C₂¹⁰⁺ at a bond length of 0.6: a lower bound from the local energy of a Jastrow function, built term by term from a shortlist

Two electrons move around these fixed nuclei, with positions (x, y, z) in bohr:
  1: charge 6 at (0, 0, −0.3)
  2: charge 6 at (0, 0, 0.3)
E is the ground-state energy. In atomic units, without the constant repulsion between the nuclei, H = −∇²/2 + V, where ∇ acts on the coordinates of both electrons, u is the distance between them, and V is 1/u plus the sum over electrons and nuclei of −(charge)/(distance). Write Δ for ∇².
A variational calculation with many Gaussians gives −57.426, a little above E (computed). The task is to prove a lower bound without a basis set.

Terms that are alike share a coefficient, and are written as sums:
  Σ is over all the nuclei
  Σ_K is over the pair (1, 2), 0.60 apart
Inside a sum, a is an electron's distance from the first nucleus and b from the second. So |∇a| = 1 and Δa = 2/a, and c = ∇a·∇b is the cosine of the angle between the directions to the two nuclei. Also r² = x² + y² + z². A term for one electron stands for its sum over both.
Terms for both electrons depend on u and, inside a sum, on the electrons' distances a₁ and a₂ from the nucleus, on Hylleraas's coordinates s = a₁ + a₂ and t = a₁ − a₂, and on the scalar product h of their positions measured from it. In those terms p = a₁a₂, and c is instead h/p, the cosine of the angle between the electrons. Then
  |∇s|² = 2, |∇t|² = 2, |∇u|² = 2, |∇h|² = (s² + t²)/2, ∇s·∇t = 0, ∇s·∇u = s(1 − c)/u, ∇s·∇h = sc, ∇t·∇u = t(1 + c)/u, ∇t·∇h = −tc, ∇u·∇h = −u, Δs = 2s/p, Δt = −2t/p, Δu = 4/u, Δh = 0.
They may also use v = z/√(0.05 + r²) and w = z/(0.05 + r²), with a subscript for the electron.

The local energy of φ = exp(−S) is
  W = Hφ/φ = V + ΔS/2 − |∇S|²/2.
For any state ψ, integration by parts gives ⟨ψ|H − W|ψ⟩ = ∫|∇ψ − ψ∇φ/φ|²/2 ≥ 0, so E ≥ inf W (Barta's inequality). Here S must be finite inside the region. It may have cusps, but no kink across a surface, which would add a delta function to W. W is concave in the coefficients of S, so optimizing them is a convex problem with one constraint for each configuration, and only a few constraints are active. Adding a multiple of f to S changes W at the rate Δf/2 − ∇S·∇f. It can raise the best bound by at most its coefficient times the sum of these rates, weighted by the active constraints' Lagrange multipliers. Limits are for ε → 0⁺. Where W diverges, the constraint is that its leading coefficient is not negative, and the rates are those of that coefficient. The rates use the printed coefficients. Multipliers and optimized values are only computed. The multipliers add up to 1, apart from those where W diverges, and negligible ones are left out. “Proved” means that W ≥ the bound was verified for all configurations by interval arithmetic on boxes, with 1/r as a coordinate far away, and with each pole bounded through its coefficient. In six dimensions that is costly, so only the last S is proved. To keep it affordable, the optimization holds the coefficient of each pole at a nucleus above 0.072, and that of 1/u above 0.15. The proved bound is rounded down, and the gaps and the final percentage come from the printed energies.

Start with S = α Σ(a), a product of orbitals on all the nuclei. W's poles at the nuclei must not be negative, so α ≥ 6. But far away all the ∇a are parallel, so |∇S|² tends to at least 288, and the best bound is only −144. S needs each cusp only near its own nucleus.

The first new term comes from a scan of logarithms and reciprocals of sums over the nuclei, with constants sized from the charges and the variational calculation. Every candidate in turn is added, with all the coefficients roughly optimized, and one is picked by how much of the gap to the computed E it closes, with a penalty for its length. The other candidates shown are sampled afterwards, favouring those that gain, but leaving out any that beat it or nearly tie.

Round 1. About 20 candidates are tried for a term βf, including these:
  f = 1/Σ(1/(1 + a)), for which, with m for the sum, ∇m = Σ((−1/(1 + a)²)∇a), Δm = Σ(2/(1 + a)³ − 2/(a(1 + a)²)) and Δf = 2|∇m|²/m³ − Δm/m².
  f = ln(Σ(exp(−3a))), for which, with m for the sum, ∇m = Σ((−3 exp(−3a))∇a), Δm = Σ((9 − 6/a) exp(−3a)) and Δf = Δm/m − |∇m|²/m².
  f = ln(Σ(exp(−12a))), for which, with m for the sum, ∇m = Σ((−12 exp(−12a))∇a), Δm = Σ((144 − 24/a) exp(−12a)) and Δf = Δm/m − |∇m|²/m².
  f = ln(Σ(exp(−8a))), for which, with m for the sum, ∇m = Σ((−8 exp(−8a))∇a), Δm = Σ((64 − 16/a) exp(−8a)) and Δf = Δm/m − |∇m|²/m².
  f = ln(Σ(1/(0.2 + a²))), for which, with m for the sum, ∇m = Σ((−2a/(0.2 + a²)²)∇a), Δm = Σ(8a²/(0.2 + a²)³ − 6/(0.2 + a²)²) and Δf = Δm/m − |∇m|²/m².
With all the coefficients optimized again:
  f | best β | bound
  1/Σ(1/(1 + a)) | 27 | −62.9
  ln(Σ(exp(−3a))) | −2.5 | −60.6
  ln(Σ(exp(−12a))) | −0.34 | −73.9
  ln(Σ(exp(−8a))) | −0.59 | −66.6
  ln(Σ(1/(0.2 + a²))) | no gain (meaning under about 1% of what is left to gain)
Keep ln(Σ(exp(−3a))), so that S = α Σ(a) + β ln(Σ(exp(−3a))).
Refined further, the optimum has β ≈ −2.52 and α ≈ −0.313, and before rounding gives inf W ≈ −60.6 (computed), which leaves a gap of 3.2 to the computed E.
At the optimum, the active constraint is:
  (1) electron 1 at (0.15, 0, −0.29), 0.15 from nucleus 1; electron 2 at (−0.15, 0, 0.29), 0.15 from nucleus 2; u ≈ 0.65: multiplier 1

Later terms often gain nothing until others are there, so a larger search, which is not shown, first makes a shortlist. From about 160 simple terms, sized in the same way, it adds many to S, picking each to reduce the mean square of W's shortfall below a goal near the computed E. It then drops the least useful of them until nine are left, and repeats the adding and dropping twice more.
The later rounds go back to the S of round 1, and only decide in what order to add these terms, and when to stop. Each optimizes roughly with every unused one, then fully with the three that look best, and keeps the best of those. Their pairs are tried too, and the best pair is kept instead if it does clearly better and none of the three gains much alone. Only then are the pairs shown, without near-ties. A few other terms are drawn at random for comparison. They are never kept, and are left out if they nearly tie with the best of the three, or beat it.

Round 2. The shortlist has nine candidates for a term γf, and these look best:
  f = ln(Σ(a)), for which, with m for the sum, ∇m = Σ((1)∇a), Δm = Σ(2/a) and Δf = Δm/m − |∇m|²/m².
  f = v₁v₂.
  f = ln(Σ(exp(−5a))), for which, with m for the sum, ∇m = Σ((−5 exp(−5a))∇a), Δm = Σ((25 − 10/a) exp(−5a)) and Δf = Δm/m − |∇m|²/m².
Others, for comparison:
  f = ln(0.01 + r²), Δf = 6/(0.01 + r²) − 4r²/(0.01 + r²)².
  f = z²/(0.01 + r²)², Δf = 2/(0.01 + r²)² − 28z²/(0.01 + r²)³ + 24r²z²/(0.01 + r²)⁴.
With all the coefficients optimized again:
  f | rate at (1) | best γ | bound
  ln(Σ(a)) | −3.8 | −0.14 | −60.1
  v₁v₂ | 5.3 | 0.17 | −59.8
  ln(Σ(exp(−5a))) | −2.5 | −0.70 | −59.3
  ln(0.01 + r²) | −19 | −0.014 | −60.3
  z²/(0.01 + r²)² | 240 | 0.00033 | −60.5
Keep ln(Σ(exp(−5a))), so that S = α Σ(a) + β ln(Σ(exp(−3a))) + γ ln(Σ(exp(−5a))).
Refined further, the optimum has γ ≈ −0.697, β ≈ −0.992 and α ≈ 0.199, and before rounding gives inf W ≈ −59.27 (computed), which leaves a gap of 1.8.
At the optimum, the active constraints are:
  (1) electron 1 at (−0.22, 0, 0.23), 0.23 from nucleus 2; electron 2 at (0.22, 0, −0.23), 0.23 from nucleus 1; u ≈ 0.64: multiplier 0.86
  (2) electron 1 at (0.3, 0, 0), 0.42 from nuclei 1 and 2; electron 2 at (−0.3, 0, 0), 0.42 from nuclei 1 and 2; u ≈ 0.60: multiplier 0.09
  (3) electron 1 at (0, 0, 0.39), 0.090 from nucleus 2; electron 2 at (0, 0, −0.39), 0.090 from nucleus 1; u ≈ 0.78: multiplier 0.05
  (4) electron 1 at (ε, 0, 0.3), on nucleus 2; electron 2 at (0.32, 0, 0.03), 0.42 from nucleus 2; u ≈ 0.42: εW → α − 2.57β − 4.76γ − 6 (to three digits), multiplier 2.9

Round 3. The shortlist has eight candidates for a term δf, and these look best:
  f = ln(Σ(a)).
  f = ln(0.5 + u), Δf = 4/(u(0.5 + u)) − 2/(0.5 + u)².
  f = Σ_K(1/(0.01 + ab)), Δf = Σ_K(−2a/(b(0.01 + ab)²) − 2b/(a(0.01 + ab)²) − 2c/(0.01 + ab)² + 2a²/(0.01 + ab)³ + 2b²/(0.01 + ab)³ + 4abc/(0.01 + ab)³).
Others, for comparison:
  f = Σ(t²u/(1 + s)³), Δf = Σ(4t²(2 + c)/(u(1 + s)³) + 4u/(1 + s)³ − 4t²u/(p(1 + s)³) + 6st²(c − 1)/(u(1 + s)⁴) − 6st²u/(p(1 + s)⁴) + 24t²u/(1 + s)⁵).
  f = Σ(h/(0.2 + s)³), Δf = Σ(−6hs/(p(0.2 + s)⁴) − 6sc/(0.2 + s)⁴ + 24h/(0.2 + s)⁵).
  f = Σ(u²/(0.5 + s)), Δf = Σ(12/(0.5 + s) − 4s(1 − c)/(0.5 + s)² − 2su²/(p(0.5 + s)²) + 4u²/(0.5 + s)³).
With all the coefficients optimized again:
  f | rates at (1), (2), (3), (4) | weighted sum | best δ | bound
  ln(Σ(a)) | −6.8, −7.8, −9.5, 1.7 | −2.1 | −0.15 | −59.06
  ln(0.5 + u) | −4.6, −6.6, −9.3, 0 | −5.0 | −0.088 | −58.99
  Σ_K(1/(0.01 + ab)) | 340, 160, 1900, −6000 | −17000 | −0.0000045 | −59.23
  Σ(t²u/(1 + s)³) | 0.57, 0.38, −3.9, −0.18 | −0.19 | no gain
  Σ(h/(0.2 + s)³) | 4.8, 5.0, 14, 0 | 5.3 | 0.029 | −59.14
  Σ(u²/(0.5 + s)) | −6.2, −8.8, −26, −0.21 | −8.0 | −0.021 | −59.14
Keep ln(0.5 + u), so that S = α Σ(a) + β ln(Σ(exp(−3a))) + γ ln(Σ(exp(−5a))) + δ ln(0.5 + u).
Refined further, the optimum has δ ≈ −0.0826, γ ≈ −0.783, β ≈ −0.793 and α ≈ 0.302, and before rounding gives inf W ≈ −58.99 (computed), which leaves a gap of 1.6.
At the optimum, the active constraints are:
  (1) electron 1 at (0.19, 0, 0.25), 0.20 from nucleus 2; electron 2 at (0.19, 0, −0.25), 0.20 from nucleus 1; u ≈ 0.50: multiplier 0.52
  (2) electron 1 at (0.073, 0.001, 0.374), 0.10 from nucleus 2; electron 2 at (0.217, 0, −0.181), 0.25 from nucleus 1; u ≈ 0.57: multiplier 0.28
  (3) electron 1 at (−0.29, 0, 0), 0.42 from nuclei 1 and 2; electron 2 at (0.29, 0, 0), 0.42 from nuclei 1 and 2; u ≈ 0.58: multiplier 0.2
  (4) electron 1 at (ε, 0, 0.3), on nucleus 2; electron 2 at (0.32, 0, 0.03), 0.42 from nucleus 2; u ≈ 0.42: εW → α − 2.57β − 4.76γ − 6 (to three digits), multiplier 1.6

Round 4. The shortlist has seven candidates for a term ηf, and these look best:
  f = v₁v₂.
  f = ln(Σ(a)).
  f = (v₁ − v₂)²/(0.3 + u).
Others, for comparison:
  f = Σ(a²/(0.5 + a)), Δf = Σ(6/(0.5 + a) − 6a/(0.5 + a)² + 2a²/(0.5 + a)³).
  f = z²/√(0.03 + r²), Δf = −7z²/((0.03 + r²)√(0.03 + r²)) + 3r²z²/((0.03 + r²)²√(0.03 + r²)) + 2/√(0.03 + r²).
  f = Σ(1/(0.5 + s)), Δf = Σ(4/(0.5 + s)³ − 2s/(p(0.5 + s)²)).
  f = Σ(t²/(0.5 + s + u)²), Δf = Σ(4/(0.5 + s + u)² − 4t²/(p(0.5 + s + u)²) − 8t²(2 + c)/(u(0.5 + s + u)³) − 4st²/(p(0.5 + s + u)³) + 12st²(1 − c)/(u(0.5 + s + u)⁴) + 24t²/(0.5 + s + u)⁴).
With all the coefficients optimized again:
  f | rates at (1), (2), (3), (4) | weighted sum | best η | bound
  v₁v₂ | 1.9, 3.9, 0, 0 | 2.1 | 0.12 | −58.89
  ln(Σ(a)) | −5.0, −6.3, −7.0, 1.7 | −3.0 | −0.13 | −58.74
  (v₁ − v₂)²/(0.3 + u) | −19, −19, 17, 0 | −12 | −0.015 | −58.89
  Σ(a²/(0.5 + a)) | 1.3, −0.35, −1.2, 0 | 0.34 | no gain
  z²/√(0.03 + r²) | 2.6, −4.1, 5.9, 0 | 1.4 | no gain
  Σ(1/(0.5 + s)) | 2.6, 1.8, 3.7, −1.2 | 0.68 | no gain
  Σ(t²/(0.5 + s + u)²) | 0.96, 0.11, 1.1, −0.61 | −0.23 | no gain
Keep ln(Σ(a)), so that S = α Σ(a) + β ln(Σ(exp(−3a))) + γ ln(Σ(exp(−5a))) + δ ln(0.5 + u) + η ln(Σ(a)).
Refined further, the optimum has η ≈ −0.134, δ ≈ −0.0735, γ ≈ −0.683, β ≈ −1.04 and α ≈ 0.366, and before rounding gives inf W ≈ −58.74 (computed), which leaves a gap of 1.3.
At the optimum, the active constraints are:
  (1) electron 1 at (0.138, 0.001, 0.209), 0.17 from nucleus 2; electron 2 at (0.264, 0, −0.304), 0.26 from nucleus 1; u ≈ 0.53: multiplier 0.72
  (2) electron 1 at (−0.39, 0, 0), 0.49 from nuclei 1 and 2; electron 2 at (0.39, 0, 0), 0.49 from nuclei 1 and 2; u ≈ 0.78: multiplier 0.28
  (3) electron 1 at (ε, 0, 0.3), on nucleus 2; electron 2 at (0.26, 0, −0.28), 0.26 from nucleus 1; u ≈ 0.64: εW → α − 2.57β − 4.76γ + 1.67η − 6 (to three digits), multiplier 3.7

Round 5. The shortlist has six candidates for a term ζf, and these look best:
  f = ln(Σ(1/(0.5 + a)²)), for which, with m for the sum, ∇m = Σ((−2/(0.5 + a)³)∇a), Δm = Σ(6/(0.5 + a)⁴ − 4/(a(0.5 + a)³)) and Δf = Δm/m − |∇m|²/m².
  f = v₁v₂.
  f = Σ_K(1/(0.01 + ab)).
Others, for comparison:
  f = (v₁ − v₂)²/(0.5 + u).
  f = ln(Σ(1/(0.5 + a))), for which, with m for the sum, ∇m = Σ((−1/(0.5 + a)²)∇a), Δm = Σ(2/(0.5 + a)³ − 2/(a(0.5 + a)²)) and Δf = Δm/m − |∇m|²/m².
  f = Σ(u²/(0.5 + s + u)²), Δf = Σ(12/(0.5 + s + u)² − 8s(1 − c)/(0.5 + s + u)³ − 24u/(0.5 + s + u)³ − 4su²/(p(0.5 + s + u)³) + 12su(1 − c)/(0.5 + s + u)⁴ + 24u²/(0.5 + s + u)⁴).
With all the coefficients optimized again:
  f | rates at (1), (2), (3) | weighted sum | best ζ | bound
  ln(Σ(1/(0.5 + a)²)) | 7.7, 13, −3.3 | −3.0 | −0.036 | −58.66
  v₁v₂ | 2.0, 0, 0 | 1.4 | 0.11 | −58.70
  Σ_K(1/(0.01 + ab)) | 370, 140, −6000 | −22000 | −0.000013 | −58.49
  (v₁ − v₂)²/(0.5 + u) | −12, 7.7, 0 | −6.5 | −0.011 | −58.72
  ln(Σ(1/(0.5 + a))) | 3.0, 6.1, −1.4 | −1.3 | −0.10 | −58.66
  Σ(u²/(0.5 + s + u)²) | 2.0, −2.5, −0.15 | 0.19 | 0.27 | −58.71
Keep Σ_K(1/(0.01 + ab)), so that S = α Σ(a) + β ln(Σ(exp(−3a))) + γ ln(Σ(exp(−5a))) + δ ln(0.5 + u) + η ln(Σ(a)) + ζ Σ_K(1/(0.01 + ab)).
Refined further, the optimum has ζ ≈ −0.0000126, η ≈ −0.143, δ ≈ −0.102, γ ≈ −0.747, β ≈ −0.841 and α ≈ 0.513, and before rounding gives inf W ≈ −58.49 (computed), which leaves a gap of 1.1.
At the optimum, the active constraints are:
  (1) electron 1 at (0, 0, −0.13), 0.17 from nucleus 1; electron 2 at (0, 0, 0.48), 0.18 from nucleus 2; u ≈ 0.61: multiplier 0.51
  (2) electron 1 at (0.21, 0, 0.27), 0.21 from nucleus 2; electron 2 at (0.21, 0, −0.27), 0.21 from nucleus 1; u ≈ 0.54: multiplier 0.38
  (3) electron 1 at (0.046, 0, 0.32), 0.050 from nucleus 2; electron 2 at (0.371, 0, −0.195), 0.39 from nucleus 1; u ≈ 0.61: multiplier 0.11
  (4) electron 1 at (ε, 0, 0.3), on nucleus 2; electron 2 at (0.32, 0, 0.03), 0.42 from nucleus 2; u ≈ 0.42: εW → α − 2.57β − 4.76γ + 1.67η − 6000ζ − 6 (to three digits), multiplier 0.067

Round 6. The shortlist has five candidates for a term κf, and these look best:
  f = ln(Σ(1/(0.5 + a)²)).
  f = v₁v₂.
  f = (v₁ − v₂)²/(0.3 + u).
Others, for comparison:
  f = Σ(h/(0.5 + s)), Δf = Σ(−2hs/(p(0.5 + s)²) − 2sc/(0.5 + s)² + 4h/(0.5 + s)³).
  f = u/(0.3 + u), Δf = 4/(u(0.3 + u)) − 8/(0.3 + u)² + 4u/(0.3 + u)³.
With all the coefficients optimized again:
  f | rates at (1), (2), (3), (4) | weighted sum | best κ | bound
  ln(Σ(1/(0.5 + a)²)) | 2.4, 11, −28, −3.3 | 2.1 | no gain
  v₁v₂ | 9.4, 1.8, 2.9, 0 | 5.8 | 0.048 | −58.42
  (v₁ − v₂)²/(0.3 + u) | −36, −14, −19, 0 | −26 | −0.015 | −58.38
  Σ(h/(0.5 + s)) | 0.11, −3.7, −2.4, 0 | −1.6 | −0.011 | −58.48
  u/(0.3 + u) | −0.96, 0.21, −0.73, 0 | −0.49 | −0.037 | −58.48
Keep (v₁ − v₂)²/(0.3 + u), so that S = α Σ(a) + β ln(Σ(exp(−3a))) + γ ln(Σ(exp(−5a))) + δ ln(0.5 + u) + η ln(Σ(a)) + ζ Σ_K(1/(0.01 + ab)) + κ(v₁ − v₂)²/(0.3 + u).
Refined further, the optimum has κ ≈ −0.0143, ζ ≈ −0.0000277, η ≈ −0.137, δ ≈ −0.116, γ ≈ −0.711, β ≈ −0.915 and α ≈ 0.473, and before rounding gives inf W ≈ −58.38 (computed), which leaves a gap of 0.95.
At the optimum, the active constraints are:
  (1) electron 1 at (0.25, 0, 0.25), 0.25 from nucleus 2; electron 2 at (0.21, 0.15, −0.25), 0.26 from nucleus 1; u ≈ 0.52: multiplier 0.48
  (2) electron 1 at (0.04, 0, 0.29), 0.041 from nucleus 2; electron 2 at (0.36, 0, −0.16), 0.39 from nucleus 1; u ≈ 0.55: multiplier 0.24
  (3) electron 1 at (0.29, 0, −0.17), 0.32 from nucleus 1; electron 2 at (−0.29, 0, 0.17), 0.32 from nucleus 2; u ≈ 0.67: multiplier 0.18
  (4) electron 1 at (−0.01, 0, 0), 0.30 from nuclei 1 and 2; electron 2 at (0.54, 0, 0), 0.62 from nuclei 1 and 2; u ≈ 0.55: multiplier 0.1

Round 7. The shortlist has four candidates for a term νf, and these look best:
  f = Σ(t²/((0.5 + s)²(0.5 + u))).
  f = ln(Σ(1/(0.5 + a)²)).
  f = Σ(t²/(0.5 + s)³), Δf = Σ(4/(0.5 + s)³ − 4t²/(p(0.5 + s)³) − 6st²/(p(0.5 + s)⁴) + 24t²/(0.5 + s)⁵).
Another, for comparison:
  f = Σ(ln(0.2 + s + u)), Δf = Σ(4/(u(0.2 + s + u)) + 2s/(p(0.2 + s + u)) − 4/(0.2 + s + u)² − 2s(1 − c)/(u(0.2 + s + u)²)).
With all the coefficients optimized again:
  f | rates at (1), (2), (3), (4) | weighted sum | best ν | bound
  Σ(t²/((0.5 + s)²(0.5 + u))) | 3.1, −21, 3.0, −1.9 | −3.2 | −0.040 | −58.29
  ln(Σ(1/(0.5 + a)²)) | 13, −44, 12, 4.1 | −1.8 | −0.090 | −58.27
  Σ(t²/(0.5 + s)³) | 3.3, −20, 2.5, −1.2 | −2.9 | −0.039 | −58.30
  Σ(ln(0.2 + s + u)) | −3.10, 14.9, −12.5, −5.49 | −0.71 | no gain
Keep ln(Σ(1/(0.5 + a)²)), so that S = α Σ(a) + β ln(Σ(exp(−3a))) + γ ln(Σ(exp(−5a))) + δ ln(0.5 + u) + η ln(Σ(a)) + ζ Σ_K(1/(0.01 + ab)) + κ(v₁ − v₂)²/(0.3 + u) + ν ln(Σ(1/(0.5 + a)²)).
Refined further, the optimum has ν ≈ −0.0893, κ ≈ −0.0256, ζ ≈ −0.00000959, η ≈ −0.165, δ ≈ −0.141, γ ≈ −0.66, β ≈ −0.9 and α ≈ 0.534, and before rounding gives inf W ≈ −58.27 (computed), which leaves a gap of 0.84.
At the optimum, the active constraints are:
  (1) electron 1 at (0.17, 0.11, 0.32), 0.20 from nucleus 2; electron 2 at (0.21, 0, −0.31), 0.21 from nucleus 1; u ≈ 0.64: multiplier 0.47
  (2) electron 1 at (0, 0, 0), 0.30 from nuclei 1 and 2; electron 2 at (0.37, 0, −0.13), 0.41 from nucleus 1; u ≈ 0.39: multiplier 0.26
  (3) electron 1 at (0.04, 0, 0.26), 0.057 from nucleus 2; electron 2 at (0.32, 0, −0.17), 0.35 from nucleus 1; u ≈ 0.51: multiplier 0.2
  (4) electron 1 at (0, 0, 0.345), 0.045 from nucleus 2; electron 2 at (0, 0, 0.773), 0.47 from nucleus 2; u ≈ 0.43: multiplier 0.04
  (5) electron 1 at (0, 0, 0.45), 0.15 from nucleus 2; electron 2 at (0, 0, −0.45), 0.15 from nucleus 1; u ≈ 0.90: multiplier 0.03
  (6) electron 1 at (ε, 0, 0.3), on nucleus 2; electron 2 at (0.27, 0, −0.55), 0.37 from nucleus 1; u ≈ 0.89: εW → α − 2.57β − 4.76γ + 1.67η − 6000ζ − 3.32ν − 6 (to three digits), multiplier 0.053

Round 8. The shortlist has three candidates for a term τf:
  f = v₁v₂.
  f = Σ(t²/((0.5 + s)²(0.5 + u))).
  f = Σ(t²/(0.5 + s)³).
Another, for comparison:
  f = (w₁ − w₂)²/(0.3 + u).
With all the coefficients optimized again:
  f | rates at (1), (2), (3), (4), (5), (6) | weighted sum | best τ | bound
  v₁v₂ | 3.1, −0.19, 1.1, −14, 13, 0 | 1.5 | 0.0088 | −58.26
  Σ(t²/((0.5 + s)²(0.5 + u))) | 3.0, −0.11, −12, −21, 2.7, −1.1 | −1.8 | −0.045 | −58.21
  Σ(t²/(0.5 + s)³) | 3.4, 0.27, −10, −17, 1.6, −1.3 | −1.0 | −0.041 | −58.23
  (w₁ − w₂)²/(0.3 + u) | 120, 610, −320, −41, 190, 0 | 160 | 0.00041 | −58.23
Keep Σ(t²/((0.5 + s)²(0.5 + u))), so that S = α Σ(a) + β ln(Σ(exp(−3a))) + γ ln(Σ(exp(−5a))) + δ ln(0.5 + u) + η ln(Σ(a)) + ζ Σ_K(1/(0.01 + ab)) + κ(v₁ − v₂)²/(0.3 + u) + ν ln(Σ(1/(0.5 + a)²)) + τ Σ(t²/((0.5 + s)²(0.5 + u))).
Refined further, the optimum has τ ≈ −0.0453, ν ≈ −0.0516, κ ≈ −0.0226, ζ ≈ −0.0000387, η ≈ −0.182, δ ≈ −0.142, γ ≈ −0.67, β ≈ −0.905 and α ≈ 0.561, and before rounding gives inf W ≈ −58.21 (computed), which leaves a gap of 0.78.
At the optimum, the active constraints are:
  (1) electron 1 at (0.12, 0.19, −0.27), 0.23 from nucleus 1; electron 2 at (0.22, 0, 0.28), 0.22 from nucleus 2; u ≈ 0.59: multiplier 0.51
  (2) electron 1 at (−0.01, 0, 0.01), 0.29 from nucleus 2; electron 2 at (0.34, 0, −0.14), 0.38 from nucleus 1; u ≈ 0.38: multiplier 0.18
  (3) electron 1 at (0, 0, 0.45), 0.15 from nucleus 2; electron 2 at (0, 0, −0.45), 0.15 from nucleus 1; u ≈ 0.90: multiplier 0.12
  (4) electron 1 at (0.03, 0, 0.25), 0.058 from nucleus 2; electron 2 at (0.3, 0, −0.21), 0.31 from nucleus 1; u ≈ 0.53: multiplier 0.09
  (5) electron 1 at (0, 0, 0.25), 0.050 from nucleus 2; electron 2 at (0, 0, 0.01), 0.29 from nucleus 2; u ≈ 0.24: multiplier 0.07
  (6) electron 1 at (0, 0, 0.324), 0.024 from nucleus 2; electron 2 at (0, 0, 2.95), 2.7 from nucleus 2; u ≈ 2.6: multiplier 0.03

Round 9. The shortlist has two candidates for a term ξf:
  f = v₁v₂.
  f = Σ(t²/(0.5 + s)³).
Another, for comparison:
  f = Σ(h²/(0.2 + s)⁴), Δf = Σ((s² + t²)/(0.2 + s)⁴ − 8h²s/(p(0.2 + s)⁵) − 16hsc/(0.2 + s)⁵ + 40h²/(0.2 + s)⁶).
The rates are left out, because not all their weighted sums are reliable.
With all the coefficients optimized again:
  f | best ξ | bound
  v₁v₂ | 0.0079 | −58.199
  Σ(t²/(0.5 + s)³) | 0.048 | −58.195
  Σ(h²/(0.2 + s)⁴) | no gain
One pair, as ξf + θg:
  f | g | best ξ, θ | bound
  Σ(t²/(0.5 + s)³) | v₁v₂ | 0.30, 0.069 | −58.10
Keep Σ(t²/(0.5 + s)³) and v₁v₂, so that S = α Σ(a) + β ln(Σ(exp(−3a))) + γ ln(Σ(exp(−5a))) + δ ln(0.5 + u) + η ln(Σ(a)) + ζ Σ_K(1/(0.01 + ab)) + κ(v₁ − v₂)²/(0.3 + u) + ν ln(Σ(1/(0.5 + a)²)) + τ Σ(t²/((0.5 + s)²(0.5 + u))) + ξ Σ(t²/(0.5 + s)³) + θv₁v₂.
Refined further, the optimum has θ ≈ 0.069, ξ ≈ 0.302, τ ≈ −0.351, ν ≈ −0.14, κ ≈ −0.0109, ζ ≈ −0.0000134, η ≈ −0.244, δ ≈ −0.16, γ ≈ −0.625, β ≈ −0.907 and α ≈ 0.632, and before rounding gives inf W ≈ −58.1 (computed), which leaves a gap of 0.67.

With the coefficients rounded one at a time, optimizing the rest again, and with room left for the interval arithmetic,
  S = 0.634 Σ(a) − 0.92 ln(Σ(exp(−3a))) − 0.62 ln(Σ(exp(−5a))) − 0.16 ln(0.5 + u) − 0.25 ln(Σ(a)) − 0.00002 Σ_K(1/(0.01 + ab)) − 0.01(v₁ − v₂)²/(0.3 + u) − 0.14 ln(Σ(1/(0.5 + a)²)) − 0.35 Σ(t²/((0.5 + s)²(0.5 + u))) + 0.3 Σ(t²/(0.5 + s)³) + 0.07v₁v₂
is proved to give E ≥ −58.16. Without the electrons' repulsion the energy would be −60.15 (computed), so the bound recovers about 73% of what the repulsion adds.